H₄³⁺ as an irregular planar cluster: a lower bound from the local energy, built term by term

An electron moves around these fixed nuclei, with positions (x, y, z) in bohr:
  1: charge 1 at (−0.5, 0.8, 0)
  2: charge 1 at (0.3, −0.4, 0)
  3: charge 1 at (1.3, 0.1, 0)
  4: charge 1 at (−1.1, −0.4, 0)
E is the ground-state energy. In atomic units, without the constant repulsion between the nuclei, H = −∇²/2 + V, where V is the sum over the nuclei of −(charge)/(distance from the nucleus). Write Δ for ∇².
A variational calculation with many Gaussians gives E ≈ −2.7835 (computed). The task is to prove a lower bound without a basis set.

Terms that are alike share a coefficient, and are written as sums:
  Σ is over all the nuclei
  Σ_A is over nucleus 1
  Σ_B is over nucleus 2
  Σ_C is over nucleus 3
  Σ_D is over nucleus 4
  Σ_K is over the pair (2, 3), 1.1 apart
  Σ_L is over the pair (1, 4), 1.3 apart
  Σ_M is over the pair (2, 4), 1.4 apart
  Σ_N is over the pair (1, 2), 1.4 apart
Inside a sum, a is the electron's distance from the first nucleus and b from the second. So |∇a| = 1 and Δa = 2/a, and c = ∇a·∇b is the cosine of the angle between the directions to the two nuclei. Also r² = x² + y² + z².

The local energy of φ = exp(−S) is
  W = Hφ/φ = V + ΔS/2 − |∇S|²/2.
For any state ψ, integration by parts gives ⟨ψ|H − W|ψ⟩ = ∫|∇ψ − ψ∇φ/φ|²/2 ≥ 0, so E ≥ inf W (Barta's inequality). Here S must be finite inside the region. It may have cusps, but no kink across a surface, which would add a delta function to W. W is concave in the coefficients of S, so optimizing them is a convex problem with one constraint for each configuration, and only a few constraints are active. Adding a multiple of f to S changes W at the rate Δf/2 − ∇S·∇f. It can raise the best bound by at most its coefficient times the sum of these rates, weighted by the active constraints' Lagrange multipliers. Limits are for ε → 0⁺. Where W diverges, the constraint is that its leading coefficient is not negative, and the rates are those of that coefficient. The rates use the printed coefficients. Multipliers and optimized values are only computed. The multipliers add up to 1, apart from those where W diverges, and negligible ones are left out. “Proved” means that W ≥ the bound was verified for all configurations by interval arithmetic on boxes, with 1/r as a coordinate far away, and with each pole bounded through its coefficient. Proved bounds are rounded down, and the gaps and their percentages come from the bounds and E as printed.

Start with S = α Σ_A(a) + β Σ_B(a) + γ Σ_C(a) + δ Σ_D(a), a product of orbitals on all the nuclei. W's poles at the nuclei must not be negative, so α ≥ 1, β ≥ 1, γ ≥ 1 and δ ≥ 1. But far away all the ∇a are parallel, so |∇S|² tends to at least 16, and the best bound is only −8. S needs each cusp only near its own nucleus.

Each new term comes from a scan of simple ones, with additive constants sized from the variational calculation. Every candidate in turn is added, with all the coefficients roughly optimized, and one is picked by how close its bound comes to the computed E, with a penalty for a long formula. The other candidates shown are sampled afterwards, favouring those that gain, but leaving out any that beat it or nearly tie. Pairs of the candidates shown are tried too, though some may be skipped. A pair is kept only if it looks clearly better than those tried that include the term picked and have no tiny coefficient. The search also tries dropping a term that it added earlier, or changing any additive constant in it. These tries are reported only when they are adopted.

Round 1. About 340 candidates are tried for a term ηf, including these:
  f = Σ_M(ln(1 + ab)), Δf = Σ_M(2a/(b(1 + ab)) + 2b/(a(1 + ab)) + 2c/(1 + ab) − a²/(1 + ab)² − b²/(1 + ab)² − 2abc/(1 + ab)²).
  f = xy/(1 + r²)², Δf = 24r²xy/(1 + r²)⁴ − 28xy/(1 + r²)³.
  f = ln(Σ(exp(−1.2a))), for which, with m for the sum, ∇m = Σ((−1.2 exp(−1.2a))∇a), Δm = Σ((1.44 − 2.4/a) exp(−1.2a)) and Δf = Δm/m − |∇m|²/m².
  f = xy/(0.3 + r²)², Δf = 24r²xy/(0.3 + r²)⁴ − 28xy/(0.3 + r²)³.
With all the coefficients optimized again:
  f | best η | bound
  Σ_M(ln(1 + ab)) | 1.1 | −4.96
  xy/(1 + r²)² | no gain (meaning under about 1% of what is left to gain)
  ln(Σ(exp(−1.2a))) | −1.1 | −2.88
  xy/(0.3 + r²)² | no gain
Keep ln(Σ(exp(−1.2a))), so that S = α Σ_A(a) + β Σ_B(a) + γ Σ_C(a) + δ Σ_D(a) + η ln(Σ(exp(−1.2a))).
With η = −1.08, δ = 0.13, γ = 0.1, β = 0.3 and α = 0.157, E ≥ −2.89 is proved, which leaves a gap of 0.11 to the computed E.
At the optimum, the active constraints are:
  (1) (0.7, −0.7, 0), 0.50 from nucleus 2: multiplier 0.34
  (2) (−1.05, 0.49, 0), 0.63 from nucleus 1: multiplier 0.33
  (3) (0.3, 0, 0.6), 0.72 from nucleus 2: multiplier 0.3
  (4) (−0.78, 0.97, 0), 0.33 from nucleus 1: multiplier 0.03

Round 2. About 280 candidates are tried for a term ζf, including these:
  f = 1/Σ(a), for which, with m for the sum, ∇m = Σ((1)∇a), Δm = Σ(2/a) and Δf = 2|∇m|²/m³ − Δm/m².
  f = Σ_C(√(3 + a²)), Δf = Σ_C(3/√(3 + a²) − a²/((3 + a²)√(3 + a²))).
  f = Σ_L((a − b)²/(a + b)²), Δf = Σ_L(4(a − b)/(a(a + b)²) − 4(a − b)/(b(a + b)²) + 4(1 − c)/(a + b)² − 4(a − b)²/(a(a + b)³) − 4(a − b)²/(b(a + b)³) + 12(1 + c)(a − b)²/(a + b)⁴).
  f = Σ_K(ln(0.3 + ab)), Δf = Σ_K(2a/(b(0.3 + ab)) + 2b/(a(0.3 + ab)) + 2c/(0.3 + ab) − a²/(0.3 + ab)² − b²/(0.3 + ab)² − 2abc/(0.3 + ab)²).
With all the coefficients optimized again:
  f | rates at (1), (2), (3), (4) | weighted sum | best ζ | bound
  1/Σ(a) | 0.078, 0.051, 0.013, 0.10 | 0.050 | 0.64 | −2.862
  Σ_C(√(3 + a²)) | 0.48, −0.63, 0.40, −0.86 | 0.050 | 0.078 | −2.885
  Σ_L((a − b)²/(a + b)²) | 0.031, 1.3, 0.093, −0.17 | 0.46 | 0.0063 | −2.885
  Σ_K(ln(0.3 + ab)) | 0.044, −0.93, −0.12, −1.3 | −0.37 | −0.018 | −2.883
Keep 1/Σ(a), so that S = α Σ_A(a) + β Σ_B(a) + γ Σ_C(a) + δ Σ_D(a) + η ln(Σ(exp(−1.2a))) + ζ/Σ(a).
With ζ = 0.7, η = −1.09, δ = 0.14, γ = 0.12, β = 0.34 and α = 0.204, E ≥ −2.864 is proved, which leaves a gap of 0.081.
At the optimum, the active constraints are:
  (1) (0.3, 0.2, 0), 0.60 from nucleus 2: multiplier 0.35
  (2) (0.67, −0.86, 0), 0.59 from nucleus 2: multiplier 0.31
  (3) (−1.2, 0.7, 0), 0.71 from nucleus 1: multiplier 0.24
  (4) (−1.45, −0.42, 0), 0.35 from nucleus 4: multiplier 0.1

Round 3. About 270 candidates are tried for a term κf, including these:
  f = ln(1 + r²), Δf = 6/(1 + r²) − 4r²/(1 + r²)².
  f = Σ_B(a²/(1 + a)), Δf = Σ_B(6/(1 + a) − 6a/(1 + a)² + 2a²/(1 + a)³).
  f = Σ_N(1/(a² + b²)), Δf = Σ_N(−12/(a² + b²)² + 8a²/(a² + b²)³ + 8b²/(a² + b²)³ + 16abc/(a² + b²)³).
  f = ln(0.3 + r²), Δf = 6/(0.3 + r²) − 4r²/(0.3 + r²)².
  f = Σ_B(ln(1 + a²)), Δf = Σ_B(6/(1 + a²) − 4a²/(1 + a²)²).
  f = x²/(3 + r²), Δf = 2/(3 + r²) − 14x²/(3 + r²)² + 8r²x²/(3 + r²)³.
  f = ln(Σ(1/(5 + a²))), for which, with m for the sum, ∇m = Σ((−2a/(5 + a²)²)∇a), Δm = Σ(8a²/(5 + a²)³ − 6/(5 + a²)²) and Δf = Δm/m − |∇m|²/m².
With all the coefficients optimized again:
  f | rates at (1), (2), (3), (4) | weighted sum | best κ | bound
  ln(1 + r²) | 2.1, −0.78, −0.97, −1.3 | 0.13 | 0.051 | −2.858
  Σ_B(a²/(1 + a)) | 0.85, 0.27, −0.89, −1.1 | 0.058 | 0.17 | −2.855
  Σ_N(1/(a² + b²)) | −2.0, 0.44, 0.49, 0.39 | −0.41 | −0.024 | −2.858
  ln(0.3 + r²) | 4.6, −1.5, −1.5, −1.8 | 0.61 | 0.020 | −2.856
  Σ_B(ln(1 + a²)) | 1.2, 0.39, −1.0, −1.3 | 0.17 | 0.090 | −2.846
  x²/(3 + r²) | 0.21, −0.081, −0.56, −0.81 | −0.17 | −0.036 | −2.859
  ln(Σ(1/(5 + a²))) | −0.34, 0.090, 0.12, 0.21 | −0.041 | −0.48 | −2.845
Keep ln(Σ(1/(5 + a²))), so that S = α Σ_A(a) + β Σ_B(a) + γ Σ_C(a) + δ Σ_D(a) + η ln(Σ(exp(−1.2a))) + ζ/Σ(a) + κ ln(Σ(1/(5 + a²))).
With κ = −0.5, ζ = 0.5, η = −1.1, δ = 0.102, γ = 0.09, β = 0.262 and α = 0.142, E ≥ −2.846 is proved, which leaves a gap of 0.063.
At the optimum, the active constraints are:
  (1) (0.1, −0.2, 1.1), 1.1 from nucleus 2: multiplier 0.32
  (2) (0.27, 0.13, 0), 0.53 from nucleus 2: multiplier 0.31
  (3) (0.57, −0.93, 0), 0.59 from nucleus 2: multiplier 0.23
  (4) (−0.79, 1.04, 0), 0.38 from nucleus 1: multiplier 0.11
  (5) (−1.19, −0.41, 0), 0.091 from nucleus 4: multiplier 0.03

Round 4. About 270 candidates are tried for a term νf, including these:
  f = Σ_N(a/(0.3 + b)), Δf = Σ_N(2/(a(0.3 + b)) − 2a/(b(0.3 + b)²) − 2c/(0.3 + b)² + 2a/(0.3 + b)³).
  f = Σ_D(√(0.3 + a²)), Δf = Σ_D(3/√(0.3 + a²) − a²/((0.3 + a²)√(0.3 + a²))).
  f = Σ_D(√(1 + a²)), Δf = Σ_D(3/√(1 + a²) − a²/((1 + a²)√(1 + a²))).
  f = Σ_M((a − b)³), Δf = Σ_M(−6a²/b + 30a + 6b²/a − 30b − 12ac + 12bc).
  f = y²/(1 + r²)², Δf = 2/(1 + r²)² − 28y²/(1 + r²)³ + 24r²y²/(1 + r²)⁴.
  f = Σ_N(a/(a + b)), Δf = Σ_N(2/(a(a + b)) − 2(2 + c)/(a + b)² − 2a/(b(a + b)²) + 4a(1 + c)/(a + b)³).
  f = Σ_K((a − b)³), Δf = Σ_K(−6a²/b + 30a + 6b²/a − 30b − 12ac + 12bc).
With all the coefficients optimized again:
  f | rates at (1), (2), (3), (4), (5) | weighted sum | best ν | bound
  Σ_N(a/(0.3 + b)) | 0.39, 2.4, 0.31, 0.33, 0.26 | 0.98 | 0.0034 | −2.842
  Σ_D(√(0.3 + a²)) | −0.44, 0.32, −0.47, −0.42, 2.4 | −0.12 | −0.029 | −2.843
  Σ_D(√(1 + a²)) | −0.35, 0.34, −0.39, −0.32, 1.3 | −0.093 | −0.022 | −2.843
  Σ_M((a − b)³) | −1.5, −1.3, −0.060, 0.43, −61 | −2.7 | −0.0017 | −2.841
  y²/(1 + r²)² | 0.18, 0.54, −0.42, −0.098, 0.12 | 0.12 | 0.011 | −2.844
  Σ_N(a/(a + b)) | 0.081, −0.22, 0.061, 0.15, 0.080 | −0.0094 | no gain
  Σ_K((a − b)³) | −0.96, −2.6, −2.0, −0.42, 0.98 | −1.6 | −0.012 | −2.831
Keep Σ_K((a − b)³), so that S = α Σ_A(a) + β Σ_B(a) + γ Σ_C(a) + δ Σ_D(a) + η ln(Σ(exp(−1.2a))) + ζ/Σ(a) + κ ln(Σ(1/(5 + a²))) + ν Σ_K((a − b)³).
With ν = −0.012, κ = −0.4, ζ = 0.5, η = −1.086, δ = 0.12, γ = 0.079, β = 0.285 and α = 0.158, E ≥ −2.832 is proved, which leaves a gap of 0.049.
At the optimum, the active constraints with the largest multipliers are:
  (1) (0.25, −0.02, 1.17), 1.2 from nucleus 2: multiplier 0.31
  (2) (0.5, 0.2, 0), 0.63 from nucleus 2: multiplier 0.25
  (3) (−0.8, 1.1, 0), 0.42 from nucleus 1: multiplier 0.12
  (4) (0.7, −1, 0), 0.72 from nucleus 2: multiplier 0.1

Round 5. About 260 candidates are tried for a term τf, including these:
  f = Σ_N(ln(a + b)), Δf = Σ_N(2/(a(a + b)) + 2/(b(a + b)) − 2(1 + c)/(a + b)²).
  f = Σ_N(a/(3 + b)), Δf = Σ_N(2/(a(3 + b)) − 2a/(b(3 + b)²) − 2c/(3 + b)² + 2a/(3 + b)³).
  f = Σ_D(1/(3 + a²)), Δf = Σ_D(8a²/(3 + a²)³ − 6/(3 + a²)²).
  f = Σ_N(a/(0.3 + b)).
  f = ln(Σ_A(exp(−2a)) + Σ_B(exp(−2a)) + Σ_C(exp(−2a)) + 2 Σ_D(exp(−2a))).
With all the coefficients optimized again:
  f | best τ | bound
  Σ_N(ln(a + b)) | −0.033 | −2.829
  Σ_N(a/(3 + b)) | no gain
  Σ_D(1/(3 + a²)) | 0.38 | −2.827
  Σ_N(a/(0.3 + b)) | no gain
  ln(Σ_A(exp(−2a)) + Σ_B(exp(−2a)) + Σ_C(exp(−2a)) + 2 Σ_D(exp(−2a))) | 0.12 | −2.821
Keep ln(Σ_A(exp(−2a)) + Σ_B(exp(−2a)) + Σ_C(exp(−2a)) + 2 Σ_D(exp(−2a))), so that S = α Σ_A(a) + β Σ_B(a) + γ Σ_C(a) + δ Σ_D(a) + η ln(Σ(exp(−1.2a))) + ζ/Σ(a) + κ ln(Σ(1/(5 + a²))) + ν Σ_K((a − b)³) + τ ln(Σ_A(exp(−2a)) + Σ_B(exp(−2a)) + Σ_C(exp(−2a)) + 2 Σ_D(exp(−2a))).
With τ = 0.12, ν = −0.013, κ = −0.4, ζ = 0.6, η = −1.373, δ = 0.112, γ = 0.044, β = 0.2643 and α = 0.131, E ≥ −2.823 is proved, which leaves a gap of 0.040.

So far, S = 0.131 Σ_A(a) + 0.2643 Σ_B(a) + 0.044 Σ_C(a) + 0.112 Σ_D(a) − 1.373 ln(Σ(exp(−1.2a))) + 0.6/Σ(a) − 0.4 ln(Σ(1/(5 + a²))) − 0.013 Σ_K((a − b)³) + 0.12 ln(Σ_A(exp(−2a)) + Σ_B(exp(−2a)) + Σ_C(exp(−2a)) + 2 Σ_D(exp(−2a)))
gives E ≥ −2.823. The gap is 1.4% of the binding energy, −E.

The search went further. Those steps are left out, as each gained little or was not proved, but they did lead to a better bound. The best one proved is E ≥ −2.82, which leaves a gap of 0.037, and comes from
  S = 0.126 Σ_A(a) + 0.267 Σ_B(a) + 0.026 Σ_C(a) + 0.106 Σ_D(a) − 1.42 ln(Σ(exp(−1.2a))) + 0.6/Σ(a) − 0.4 ln(Σ(1/(5 + a²))) − 0.014 Σ_K((a − b)³) + 0.14 ln(Σ_A(exp(−2a)) + Σ_B(exp(−2a)) + Σ_C(exp(−2a)) + 2 Σ_D(exp(−2a))) − 0.02x²/(1 + r²)².